# A lower bound for every wave function made of electron pairs in fixed orbitals: one C–N π bond and one C–O σ bond of cyanic acid

Cyanic acid (CHNO, SMILES OC#N). Bond lengths in Å: O–C 1.28; C–N 1.14. We keep 4 electrons in 4 localized RHF/cc-pVDZ orbitals, and freeze the other 18. Filled in the mean field: 1 = σ(O–C), 2 = π(C–N). Empty: 3 = π*(C–N), 4 = σ*(O–C). Only h_pp and the Coulomb and exchange integrals are kept, as no others matter below.

H = Σ h_pq E_pq + ½ Σ (pq|rs) (E_pq E_rs − δ_qr E_ps), where E_pq = a†_p↑ a_q↑ + a†_p↓ a_q↓. It is defined by these rounded integrals, in units of 10 millihartree, with h_pq = h_qp and (pq|rs) = (qp|rs) = (rs|pq). Any others are zero.
h11 = −282, h22 = −176, h33 = −142, h44 = −147
(11|11) = 88, (11|22) = 37, (11|33) = 43, (11|44) = 77, (22|22) = 54, (22|33) = 53, (22|44) = 39, (33|33) = 56, (33|44) = 45, (44|44) = 73
(12|12) = 1, (13|13) = 2, (14|14) = 18, (23|23) = 15, (24|24) = 2, (34|34) = 3

Proved bounds are rounded outwards, the gaps between them come from the printed numbers, and a number after “at most” is rounded up. Means, estimates and other approximate numbers below are rounded one at a time, so a list of them can miss its exact total in the last digit, and one that shows as zero may just be small.

Let E be the lowest energy of 4 electrons among states in which each of these orbitals is either empty or doubly occupied (seniority zero). They include perfect pairing, the antisymmetrized geminal power and pair coupled cluster in these orbitals, so a lower bound on E limits the expectation value of H in any of those wave functions.

## Pairs as hard-core bosons

Let b_p = a_p↓ a_p↑ and N_p = b_p†b_p, which is 0 or 1. The b of different orbitals commute, and b_p b_p† = 1 − N_p. On these states
H = Σ_p (2 h_pp + (pp|pp)) N_p + Σ_{p<q} (4 (pp|qq) − 2 K_pq) N_p N_q + Σ_{p<q} K_pq (b_p†b_q + b_q†b_p),
with K_pq = (pq|pq). Count departures from the mean-field state Φ by x_i = 1 − N_i for its filled orbitals and x_a = N_a for its empty ones. Then the first two sums are
D = −628 + 330 x1 + 152 x2 + 122 x3 + 203 x4 + 146 x1x2 − 168 x1x3 − 272 x1x4 − 182 x2x3 − 152 x2x4 + 174 x3x4

## A trial state

Moving a pair from i to a raises D by some Δ. If that were the only excitation, it would have the amplitude −t, with t = K/(Δ/2 + √(Δ²/4 + K²)), and would lower the energy by K t. These are the main ones.

| i → a | K | Δ | t | K t |
| --- | --- | --- | --- | --- |
| 1 → 3 | 2 | 284 | 0.007 | 0.01 |
| 1 → 4 | 18 | 261 | 0.069 | 1.24 |
| 2 → 3 | 15 | 92 | 0.1589 | 2.38 |
| 2 → 4 | 2 | 203 | 0.010 | 0.02 |

Tuning the amplitudes numerically for the lowest energy gives
ψ = exp(−0.01 b3†b1 − 0.07 b4†b1 − 0.16 b3†b2 − 0.01 b4†b2) Φ.
Summing exactly over its 6 configurations gives ⟨x⟩ ≈ (0.005, 0.025, 0.025, 0.005). D has the mean −624.383 and the hops −7.247, both rounded up, so E ≤ −631.63.

## A nearly linear bound on D

The squares will need a positive multiple of each x, so first get rid of most of D's products. They are large, but they are nearly those of the square of the total charge. With y_i = −x_i and y_a = x_a, the sum Σ y is zero, so we may subtract (Σ λ_p y_p)(Σ y). That takes λ_p + λ_q from the coefficient of each y_p y_q, and λ_p from that of x_p, as x² = x. If every y_p y_q had the same coefficient, taking each λ to be half of it would remove them all. In general we tune the λ numerically for the best final bound, together with the bounds on the products that remain. That tuning allows the square of any combination of the b, or of the b†, and not only the simpler squares in the next section. Tuning the λ, with general squares and nothing rounded, reaches a lower bound of about −631.65 (computed, not proved). With
λ = (100, 46, 68, 106),
D = −628 + 230 x1 + 106 x2 + 54 x3 + 97 x4 − 66 x1x4 − 68 x2x3
Drop the positive products. Bound each negative one by its own x, using x_p (1 − x_q) ≥ 0:
−66 x1x4 ≥ −48 x1 − 18 x4, −68 x2x3 ≥ −19 x2 − 49 x3
That leaves
D ≥ −628 + 182 x1 + 87 x2 + 5 x3 + 79 x4

## Squares that vanish to first order

To first order in its amplitudes, a state like ψ is annihilated by B_i = b_i† + Σ_a t_ia b_a† and by B_a = b_a + Σ_i t_ia b_i. Subtract Σ z_p B_p†B_p from H. That removes the hop between i and a exactly if t_ia = K_ia/(z_i + z_a). The squares of the B also contain z_p x_p + r_p (1 − x_p), where r_p = Σ_q z_q t_pq², which we round up, and the r are what lowers the bound. A hop c between two filled or two empty orbitals becomes a square when |c| (x_p + x_q) is added, so that is taken from the x too. The z should be as large as all this allows. Subtracting μ Σ y trades the filled orbitals' coefficients against the empty ones'. The numerically tuned value μ = −42 leaves room for
z = (139.7, 45.4, 45.4, 118.8)
B1 = b1† + (2/185.1) b3† + (18/258.5) b4†
B2 = b2† + (15/90.8) b3† + (2/164.2) b4†
B3 = b3 + (2/185.1) b1 + (15/90.8) b2
B4 = b4 + (18/258.5) b1 + (2/164.2) b2

The squares' cross terms also change the hops between two filled or two empty orbitals, to c = K_pq − Σ_s z_s t_ps t_qs. The table below adds up their unrounded sizes for each orbital, and rounds up. The c are about
0.82 for 1–2, 2.80 for 3–4

| orbital | coefficient of x, with μ | z | r | sizes of its leftover hops | what is left |
| --- | --- | --- | --- | --- | --- |
| 1 | 140 | 139.7 | 0.582 | 0.82 | 0.062 |
| 2 | 45 | 45.4 | 1.257 | 0.82 | 0.037 |
| 3 | 47 | 45.4 | 1.256 | 2.81 | 0.046 |
| 4 | 121 | 118.8 | 0.685 | 2.81 | 0.075 |

No leftover is negative. Hence E ≥ −628 − 0.582 − 1.257 − 1.256 − 0.685 = −631.78.

The lower bound is at most 0.15 below the upper bound. Evaluating each nonnegative part in ψ shows where that slack lies.

| part | slack |
| --- | --- |
| the squares for the filled orbitals | 0.00 |
| the squares for the empty orbitals | 0.00 |
| the squares for the leftover hops | 0.12 |
| the products that were dropped or bounded | 0.01 |
| the leftover terms in x, and rounding | 0.01 |
| rounding of the total and of the rows above | 0.01 |

## Putting the other hops to work

A hop K between two filled or two empty orbitals was paid for by the plain square of b_p + b_q or its adjoint, which doesn't vanish on ψ. Use the square of B_p + B_q instead. It pays for part of the main hops as well, and should win back up to about K Σ_s (t_ps + t_qs)².

| hop | K | estimated gain |
| --- | --- | --- |
| 1–2 | 1 | 0.04 |
| 3–4 | 3 | 0.11 |

Do this for 1–2 and 3–4. So subtract Σ Z_pq B_p†B_q, where the matrix Z has z on its diagonal and these K off it, and is positive definite. The amplitudes must now solve Σ_j Z_ij t_ja + Σ_b t_ib Z_ba = K_ia, and r_p = Σ t_pq Z_qs t_sp. With μ = −41, take
z = (141.3, 47, 47, 120.4)
B1 = b1† + 0.0087 b3† + 0.0686 b4†
B2 = b2† + 0.1592 b3† + 0.0087 b4†
B3 = b3 + 0.0087 b1 + 0.1592 b2
B4 = b4 + 0.0686 b1 + 0.0087 b2

The squares' cross terms also change the hops between two filled or two empty orbitals, to c = K_pq − Z_pq − Σ t_ps Z_su t_uq. The table below adds up their unrounded sizes for each orbital, and rounds up. The c are about
−0.17 for 1–2, −0.16 for 3–4

| orbital | coefficient of x, with μ | z | r | sizes of its leftover hops | what is left |
| --- | --- | --- | --- | --- | --- |
| 1 | 141 | 141.3 | 0.574 | 0.17 | 0.104 |
| 2 | 46 | 47 | 1.209 | 0.17 | 0.039 |
| 3 | 46 | 47 | 1.205 | 0.17 | 0.035 |
| 4 | 120 | 120.4 | 0.67 | 0.17 | 0.1 |

No leftover is negative. Rounding the amplitudes leaves hops between filled and empty orbitals whose sizes add up to at most 0.019. Hence E ≥ −628 − 0.574 − 1.209 − 1.205 − 0.67 − 0.019 = −631.677.

The lower bound is at most 0.05 below the upper bound. Evaluating each nonnegative part in ψ shows where that slack lies.

| part | slack |
| --- | --- |
| the squares for the filled orbitals | 0.00 |
| the squares for the empty orbitals | 0.00 |
| the squares for the leftover hops | 0.01 |
| the products that were dropped or bounded | 0.01 |
| the leftover terms in x, and rounding | 0.02 |
| rounding of the total and of the rows above | 0.01 |

## Testing a natural-orbital functional

Piris's functional PNOF7 prescribes the means of x_p x_q and b_p†b_q directly, without a wave function. Pair the orbitals as 1–4 and 2–3, and let φ_p = √(⟨x_p⟩(1 − ⟨x_p⟩)). The two orbitals of a pair are excited together, with ⟨b_i†b_a⟩ = −φ_i. Orbitals of different pairs are excited independently, and yet have ⟨b_p†b_q⟩ = −φ_p φ_q. With ⟨x⟩ = 0.005 and 0.026 for the pairs, which is near its minimum, and 0 for any other orbital, its energy is about −631.80. That is below the bound, so no paired state has these means, and some part of the proof must be negative for them.

| part | value for PNOF7 |
| --- | --- |
| the squares for the filled orbitals | −0.05 |
| the squares for the empty orbitals | −0.11 |
| the squares for the leftover hops | 0.02 |
| the products that were dropped or bounded | 0.00 |
| the leftover terms in x, and rounding | 0.02 |

## Result

So, rounding outwards, −631.68 ≤ E ≤ −631.63 is proved for this Hamiltonian. The window is 0.05 wide (about 0.50 millihartree), against the 3.63 by which the upper bound lies below the mean-field determinant. Diagonalizing in floating point gives E ≈ −631.64, which isn't part of the proof.

# The same method for one C–N π bond and one C–O σ bond of cyanic acid with its O–C bond stretched to 1.75 Å

Cyanic acid (CHNO, SMILES OC#N), with its O–C bond stretched from 1.28 to 1.75 Å. Bond lengths in Å: C–N 1.14. We keep 4 electrons in 4 localized RHF/cc-pVDZ orbitals, and freeze the other 18. Filled in the mean field: 1 = σ(O–C), 2 = π(C–N). Empty: 3 = π*(C–N), 4 = σ*(O–C). Only h_pp and the Coulomb and exchange integrals are kept, as no others matter below.

H = Σ h_pq E_pq + ½ Σ (pq|rs) (E_pq E_rs − δ_qr E_ps), where E_pq = a†_p↑ a_q↑ + a†_p↓ a_q↓. It is defined by these rounded integrals, in units of 10 millihartree, with h_pq = h_qp and (pq|rs) = (qp|rs) = (rs|pq). Any others are zero.
h11 = −202, h22 = −170, h33 = −135, h44 = −154
(11|11) = 63, (11|22) = 33, (11|33) = 37, (11|44) = 62, (22|22) = 54, (22|33) = 53, (22|44) = 35, (33|33) = 56, (33|44) = 39, (44|44) = 64
(12|12) = 1, (13|13) = 2, (14|14) = 20, (23|23) = 15, (24|24) = 1, (34|34) = 3

Let E be the lowest energy of 4 electrons among states in which each of these orbitals is either empty or doubly occupied (seniority zero).

## Pairs as hard-core bosons

On these states
H = Σ_p (2 h_pp + (pp|pp)) N_p + Σ_{p<q} (4 (pp|qq) − 2 K_pq) N_p N_q + Σ_{p<q} K_pq (b_p†b_q + b_q†b_p),
with K_pq = (pq|pq). Count departures from the mean-field state Φ by x_i = 1 − N_i for its filled orbitals and x_a = N_a for its empty ones. Then the first two sums are
D = −497 + 211 x1 + 156 x2 + 112 x3 + 102 x4 + 130 x1x2 − 144 x1x3 − 208 x1x4 − 182 x2x3 − 138 x2x4 + 150 x3x4

## A trial state

| i → a | K | Δ | t | K t |
| --- | --- | --- | --- | --- |
| 1 → 3 | 2 | 179 | 0.011 | 0.02 |
| 1 → 4 | 20 | 105 | 0.184 | 3.68 |
| 2 → 3 | 15 | 86 | 0.169 | 2.54 |
| 2 → 4 | 1 | 120 | 0.008 | 0.01 |

Tuning the amplitudes numerically for the lowest energy gives
ψ = exp(−0.01 b3†b1 − 0.18 b4†b1 − 0.17 b3†b2) Φ.
Summing exactly over its 5 configurations gives ⟨x⟩ ≈ (0.031, 0.028, 0.028, 0.031). D has the mean −491.27 and the hops −11.95, both rounded up, so E ≤ −503.22.

## A nearly linear bound on D

With y_i = −x_i and y_a = x_a, the sum Σ y is zero, so we may subtract (Σ λ_p y_p)(Σ y). Tuning the λ, with general squares and nothing rounded, reaches a lower bound of about −503.30 (computed, not proved). With
λ = (73, 57, 71, 81),
D = −497 + 138 x1 + 99 x2 + 41 x3 + 21 x4 − 54 x1x4 − 54 x2x3 − 2 x3x4
Drop the positive products. Bound each negative one by its own x, using x_p (1 − x_q) ≥ 0:
−54 x1x4 ≥ −36 x1 − 18 x4, −54 x2x3 ≥ −18 x2 − 36 x3, −2 x3x4 ≥ −2 x3
That leaves
D ≥ −497 + 102 x1 + 81 x2 + 3 x3 + 3 x4

## Squares that vanish to first order

Subtract Σ z_p B_p†B_p from H. That removes the hop between i and a exactly if t_ia = K_ia/(z_i + z_a). The numerically tuned value μ = −40 leaves room for
z = (62.7, 41.5, 41.6, 42.5)
B1 = b1† + (2/104.3) b3† + (20/105.2) b4†
B2 = b2† + (15/83.1) b3† + (1/84) b4†
B3 = b3 + (2/104.3) b1 + (15/83.1) b2
B4 = b4 + (20/105.2) b1 + (1/84) b2

The squares' cross terms also change the hops between two filled or two empty orbitals, to c = K_pq − Σ_s z_s t_ps t_qs. The table below adds up their unrounded sizes for each orbital, and rounds up. The c are about
0.76 for 1–2, 2.68 for 3–4

| orbital | coefficient of x, with μ | z | r | sizes of its leftover hops | what is left |
| --- | --- | --- | --- | --- | --- |
| 1 | 62 | 62.7 | 1.552 | 0.76 | 0.092 |
| 2 | 41 | 41.5 | 1.362 | 0.76 | 0.102 |
| 3 | 43 | 41.6 | 1.376 | 2.69 | 0.086 |
| 4 | 43 | 42.5 | 2.273 | 2.69 | 0.083 |

No leftover is negative. Hence E ≥ −497 − 1.552 − 1.362 − 1.376 − 2.273 = −503.563.

The lower bound is at most 0.35 below the upper bound.

| part | slack |
| --- | --- |
| the squares for the filled orbitals | 0.02 |
| the squares for the empty orbitals | 0.02 |
| the squares for the leftover hops | 0.22 |
| the products that were dropped or bounded | 0.06 |
| the leftover terms in x, and rounding | 0.01 |
| rounding of the total and of the rows above | 0.02 |

## Putting the other hops to work

A hop K between two filled or two empty orbitals was paid for by the plain square of b_p + b_q or its adjoint, which doesn't vanish on ψ. Use the square of B_p + B_q instead.

| hop | K | estimated gain |
| --- | --- | --- |
| 1–2 | 1 | 0.08 |
| 3–4 | 3 | 0.24 |

Do this for 1–2 and 3–4. So subtract Σ Z_pq B_p†B_q, where the matrix Z has z on its diagonal and these K off it, and is positive definite. The amplitudes must now solve Σ_j Z_ij t_ja + Σ_b t_ib Z_ba = K_ia, and r_p = Σ t_pq Z_qs t_sp. With μ = −39, take
z = (64.2, 43, 43, 43.9)
B1 = b1† + 0.0119 b3† + 0.1847 b4†
B2 = b2† + 0.1742 b3† + 0.0034 b4†
B3 = b3 + 0.0119 b1 + 0.1742 b2
B4 = b4 + 0.1847 b1 + 0.0034 b2

The squares' cross terms also change the hops between two filled or two empty orbitals, to c = K_pq − Z_pq − Σ t_ps Z_su t_uq. The table below adds up their unrounded sizes for each orbital, and rounds up. The c are about
−0.21 for 1–2, −0.20 for 3–4

| orbital | coefficient of x, with μ | z | r | sizes of its leftover hops | what is left |
| --- | --- | --- | --- | --- | --- |
| 1 | 63 | 64.2 | 1.517 | 0.22 | 0.097 |
| 2 | 42 | 43 | 1.309 | 0.22 | 0.089 |
| 3 | 42 | 43 | 1.319 | 0.2 | 0.119 |
| 4 | 42 | 43.9 | 2.192 | 0.2 | 0.092 |

No leftover is negative. Rounding the amplitudes leaves hops between filled and empty orbitals whose sizes add up to at most 0.016. Hence E ≥ −497 − 1.517 − 1.309 − 1.319 − 2.192 − 0.016 = −503.353.

The lower bound is at most 0.14 below the upper bound.

| part | slack |
| --- | --- |
| the squares for the filled orbitals | 0.00 |
| the squares for the empty orbitals | 0.00 |
| the squares for the leftover hops | 0.02 |
| the products that were dropped or bounded | 0.06 |
| the leftover terms in x, and rounding | 0.03 |
| rounding of the total and of the rows above | 0.03 |

## Testing a natural-orbital functional

Piris's functional PNOF7 prescribes the means of x_p x_q and b_p†b_q directly, without a wave function. Pair the orbitals as 1–4 and 2–3, and let φ_p = √(⟨x_p⟩(1 − ⟨x_p⟩)). With ⟨x⟩ = 0.037 and 0.033 for the pairs, which is near its minimum, and 0 for any other orbital, its energy is about −503.66. That is below the bound, so no paired state has these means, and some part of the proof must be negative for them.

| part | value for PNOF7 |
| --- | --- |
| the squares for the filled orbitals | −0.14 |
| the squares for the empty orbitals | −0.32 |
| the squares for the leftover hops | 0.06 |
| the products that were dropped or bounded | 0.06 |
| the leftover terms in x, and rounding | 0.04 |
| rounding of the total and of the rows above | −0.01 |

## Result

So, rounding outwards, −503.36 ≤ E ≤ −503.22 is proved for this Hamiltonian. The window is 0.14 wide (about 1.4 millihartree), against the 6.22 by which the upper bound lies below the mean-field determinant. Diagonalizing in floating point gives E ≈ −503.23, which isn't part of the proof.

# The same method for one C–N π bond and one C–O σ bond of cyanic acid with its O–C bond stretched to 2.45 Å

Cyanic acid (CHNO, SMILES OC#N), with its O–C bond stretched from 1.28 to 2.45 Å. Bond lengths in Å: C–N 1.14. We keep 4 electrons in 4 localized RHF/cc-pVDZ orbitals, and freeze the other 18. Filled in the mean field: 1 = σ(O–C), 2 = π(C–N). Empty: 3 = π*(C–N), 4 = σ*(O–C). Only h_pp and the Coulomb and exchange integrals are kept, as no others matter below.

H = Σ h_pq E_pq + ½ Σ (pq|rs) (E_pq E_rs − δ_qr E_ps), where E_pq = a†_p↑ a_q↑ + a†_p↓ a_q↓. It is defined by these rounded integrals, in units of 10 millihartree, with h_pq = h_qp and (pq|rs) = (qp|rs) = (rs|pq). Any others are zero.
h11 = −162, h22 = −164, h33 = −128, h44 = −141
(11|11) = 49, (11|22) = 31, (11|33) = 35, (11|44) = 48, (22|22) = 54, (22|33) = 53, (22|44) = 29, (33|33) = 56, (33|44) = 32, (44|44) = 55
(12|12) = 2, (13|13) = 3, (14|14) = 20, (23|23) = 15, (24|24) = 1, (34|34) = 2

Let E be the lowest energy of 4 electrons among states in which each of these orbitals is either empty or doubly occupied (seniority zero).

## Pairs as hard-core bosons

On these states
H = Σ_p (2 h_pp + (pp|pp)) N_p + Σ_{p<q} (4 (pp|qq) − 2 K_pq) N_p N_q + Σ_{p<q} K_pq (b_p†b_q + b_q†b_p),
with K_pq = (pq|pq). Count departures from the mean-field state Φ by x_i = 1 − N_i for its filled orbitals and x_a = N_a for its empty ones. Then the first two sums are
D = −429 + 155 x1 + 154 x2 + 116 x3 + 39 x4 + 120 x1x2 − 134 x1x3 − 152 x1x4 − 182 x2x3 − 114 x2x4 + 124 x3x4

## A trial state

| i → a | K | Δ | t | K t |
| --- | --- | --- | --- | --- |
| 1 → 3 | 3 | 137 | 0.022 | 0.07 |
| 1 → 4 | 20 | 42 | 0.400 | 8.00 |
| 2 → 3 | 15 | 88 | 0.166 | 2.49 |
| 2 → 4 | 1 | 79 | 0.013 | 0.01 |

Tuning the amplitudes numerically for the lowest energy gives
ψ = exp(−0.01 b3†b1 − 0.4 b4†b1 − 0.17 b3†b2) Φ.
Summing exactly over its 5 configurations gives ⟨x⟩ ≈ (0.138, 0.028, 0.028, 0.138). D has the mean −420.7398 and the hops −18.7805, both rounded up, so E ≤ −439.52.

## A nearly linear bound on D

With y_i = −x_i and y_a = x_a, the sum Σ y is zero, so we may subtract (Σ λ_p y_p)(Σ y). Tuning the λ, with general squares and nothing rounded, reaches a lower bound of about −439.64 (computed, not proved). With
λ = (58, 63, 76, 51),
D = −429 + 97 x1 + 91 x2 + 40 x3 − 12 x4 − x1x2 − 43 x1x4 − 43 x2x3 − 3 x3x4
Drop the positive products. Bound each negative one by its own x, using x_p (1 − x_q) ≥ 0:
−x1x2 ≥ −x2, −43 x1x4 ≥ −27 x1 − 16 x4, −43 x2x3 ≥ −16 x2 − 27 x3, −3 x3x4 ≥ −3 x3
That leaves
D ≥ −429 + 70 x1 + 74 x2 + 10 x3 − 28 x4

## Squares that vanish to first order

Subtract Σ z_p B_p†B_p from H. That removes the hop between i and a exactly if t_ia = K_ia/(z_i + z_a). The numerically tuned value μ = −49 leaves room for
z = (23.8, 25.4, 58.2, 23.6)
B1 = b1† + (3/82) b3† + (20/47.4) b4†
B2 = b2† + (15/83.6) b3† + (1/49) b4†
B3 = b3 + (3/82) b1 + (15/83.6) b2
B4 = b4 + (20/47.4) b1 + (1/49) b2

The squares' cross terms also change the hops between two filled or two empty orbitals, to c = K_pq − Σ_s z_s t_ps t_qs. The table below adds up their unrounded sizes for each orbital, and rounds up. The c are about
1.41 for 1–2, 1.54 for 3–4

| orbital | coefficient of x, with μ | z | r | sizes of its leftover hops | what is left |
| --- | --- | --- | --- | --- | --- |
| 1 | 21 | 23.8 | 4.28 | 1.42 | 0.06 |
| 2 | 25 | 25.4 | 1.884 | 1.42 | 0.064 |
| 3 | 59 | 58.2 | 0.85 | 1.54 | 0.11 |
| 4 | 21 | 23.6 | 4.248 | 1.54 | 0.108 |

No leftover is negative. Hence E ≥ −429 − 4.28 − 1.884 − 0.85 − 4.248 = −440.262.

The lower bound is at most 0.75 below the upper bound.

| part | slack |
| --- | --- |
| the squares for the filled orbitals | 0.04 |
| the squares for the empty orbitals | 0.06 |
| the squares for the leftover hops | 0.51 |
| the products that were dropped or bounded | 0.10 |
| the leftover terms in x, and rounding | 0.03 |
| rounding of the total and of the rows above | 0.01 |

## Putting the other hops to work

A hop K between two filled or two empty orbitals was paid for by the plain square of b_p + b_q or its adjoint, which doesn't vanish on ψ. Use the square of B_p + B_q instead.

| hop | K | estimated gain |
| --- | --- | --- |
| 1–2 | 2 | 0.48 |
| 3–4 | 2 | 0.50 |

Do this for 1–2 and 3–4. So subtract Σ Z_pq B_p†B_q, where the matrix Z has z on its diagonal and these K off it, and is positive definite. The amplitudes must now solve Σ_j Z_ij t_ja + Σ_b t_ib Z_ba = K_ia, and r_p = Σ t_pq Z_qs t_sp. With μ = −49, take
z = (24.7, 26.4, 59.4, 24.6)
B1 = b1† + 0.0219 b3† + 0.4049 b4†
B2 = b2† + 0.1744 b3† − 0.0031 b4†
B3 = b3 + 0.0219 b1 + 0.1744 b2
B4 = b4 + 0.4049 b1 − 0.0031 b2

The squares' cross terms also change the hops between two filled or two empty orbitals, to c = K_pq − Z_pq − Σ t_ps Z_su t_uq. The table below adds up their unrounded sizes for each orbital, and rounds up. The c are about
−0.34 for 1–2, −0.35 for 3–4

| orbital | coefficient of x, with μ | z | r | sizes of its leftover hops | what is left |
| --- | --- | --- | --- | --- | --- |
| 1 | 21 | 24.7 | 4.097 | 0.34 | 0.057 |
| 2 | 25 | 26.4 | 1.805 | 0.34 | 0.065 |
| 3 | 59 | 59.4 | 0.831 | 0.35 | 0.081 |
| 4 | 21 | 24.6 | 4.045 | 0.35 | 0.095 |

No leftover is negative. Rounding the amplitudes leaves hops between filled and empty orbitals whose sizes add up to at most 0.003. Hence E ≥ −429 − 4.097 − 1.805 − 0.831 − 4.045 − 0.003 = −439.781.

The lower bound is at most 0.27 below the upper bound.

| part | slack |
| --- | --- |
| the squares for the filled orbitals | 0.01 |
| the squares for the empty orbitals | 0.01 |
| the squares for the leftover hops | 0.11 |
| the products that were dropped or bounded | 0.10 |
| the leftover terms in x, and rounding | 0.03 |
| rounding of the total and of the rows above | 0.01 |

## Testing a natural-orbital functional

Piris's functional PNOF7 prescribes the means of x_p x_q and b_p†b_q directly, without a wave function. Pair the orbitals as 1–4 and 2–3, and let φ_p = √(⟨x_p⟩(1 − ⟨x_p⟩)). With ⟨x⟩ = 0.151 and 0.037 for the pairs, which is near its minimum, and 0 for any other orbital, its energy is about −440.49. That is below the bound, so no paired state has these means, and some part of the proof must be negative for them.

| part | value for PNOF7 |
| --- | --- |
| the squares for the filled orbitals | −0.51 |
| the squares for the empty orbitals | −0.58 |
| the squares for the leftover hops | 0.22 |
| the products that were dropped or bounded | 0.13 |
| the leftover terms in x, and rounding | 0.03 |

## Result

So, rounding outwards, −439.79 ≤ E ≤ −439.52 is proved for this Hamiltonian. The window is 0.27 wide (about 2.7 millihartree), against the 10.52 by which the upper bound lies below the mean-field determinant. Diagonalizing in floating point gives E ≈ −439.52, which isn't part of the proof.